Relaxation rate of a birth–death process with mate-limited reproduction

A count n = 0, 1, 2, … rises by one at rate b(n) = 0.5(n + 1) + n²/(n + 1) (stimulated and spontaneous emission + mate-limited reproduction) and falls by one at rate d(n) = 3n (decay). Bound the generator's gap Δ, with no cut-off on n.

Bounds are rounded outwards (lower ones down, upper ones up), and the constant B in Hardy's inequality is rounded up. Percentages come from the printed bounds.

For any observable f, the differences f(n+1) − f(n) decay under a tridiagonal matrix whose row n is −d(n), a(n) = b(n) + d(n+1), −b(n+1). Constants drop out, so its lowest level is Δ. A positive trial vector with successive ratios v(n) gives Chen's Barta-type bound Δ ≥ inf κ(n), κ = a(n) − d(n)/v(n−1) − b(n+1)v(n).
With v = 1, κ = (3n² + 9n + 8)/[2(n + 1)(n + 2)], and runs 2, 5/3, 19/12, 1.55, 23/15, 32/21, …. Its infimum is the limit n → ∞, so Δ ≥ 3/2.
With v = 9/8, κ = (7n³ + 87n² + 206n + 174)/[48(n + 1)(n + 2)], and runs 1.8125, 79/48, 55/32, 1.8375, 1.97, 2.11, …. Its least value is at n = 1, so Δ ≥ 79/48.

From π(n+1)/π(n) = b(n)/d(n+1), the equilibrium π runs 0.8136, 0.1356, 0.0339, 0.0107, 0.0038, …, with median 0. Hardy's inequality gives Δ ≥ 1/(4B), where B is the largest product of a tail's probability and the resistance Σ1/(πb) between it and the median. From the unrounded π, the largest is 0.1864 × 2.458 for n ≥ 1. So Δ ≥ 1/(4 × 0.459) ≥ 0.544.

To force κ ≥ x, take p(n) = b(n+1)v(n) from the pivots p(n) = a(n) − x − b(n)d(n)/p(n−1):
n | b | d | a | p at x = 1.79, rounded down | at 1.8, up
0 | 0.5 | 0 | 3.5 | 1.71 | 1.7
1 | 1.5 | 3 | 7.5 | 3.078 | 3.053
2 | 17/6 | 6 | 71/6 | 4.52 | 4.466
3 | 4.25 | 9 | 16.25 | 5.997 | 5.886
4 | 5.7 | 12 | 20.7 | 7.504 | 7.28
5 | 43/6 | 15 | 151/6 | 9.05 | 8.601
6 | 121/14 | 18 | 415/14 | 10.66 | 9.756
7 | 10.125 | 21 | 34.125 | 12.38 | 10.54
8 | 209/18 | 24 | 695/18 | 14.31 | 10.38
9 | 13.1 | 27 | 43.1 | 16.59 | 7.225
10 | 321/22 | 30 | 1047/22 | 19.41 | −14.79
11 | 193/12 | 33 | 625/12 | – | –
As p(10) ≥ (6/5)b(11), continue with v = 6/5. Then κ(11 + j) − 1.79 ≥ (20j³ + 671j² + 7375j + 26536)/[100(j + 12)(j + 13)] ≥ 0, so Δ ≥ 1.79. The pivot −14.79 shows that a finite block has a level at or below 1.8, so Δ ≤ 1.8.

The same two tests, with x optimized:
pivots kept | tail v | Δ ≥ | Δ ≤ | width over the best upper bound | seconds
3 | 11/10 | 1.761 | 2.22 | 26% | 0.05
6 | 21/20 | 1.7896 | 1.876 | 4.8% | 0.05
9 | 21/20 | 1.7921 | 1.810 | 1.0% | 0.05
12 | 51/50 | 1.79317 | 1.7961 | 0.16% | 0.05
15 | 51/50 | 1.79319 | 1.79368 | 0.027% | 0.05
18 | 51/50 | 1.79320 | 1.79328 | 0.0045% | 0.05
21 | 51/50 | 1.79320 | 1.79322 | 0.0011% | 0.05

So 1.79320 ≤ Δ ≤ 1.79322, a width of 0.0011% of the upper bound. Hardy reaches 30% of that bound, and v = 9/8 reaches 92%. The test function n has ⟨b⟩/Var n ≈ 0.793/0.440, about 1.01 times that bound (uncertified).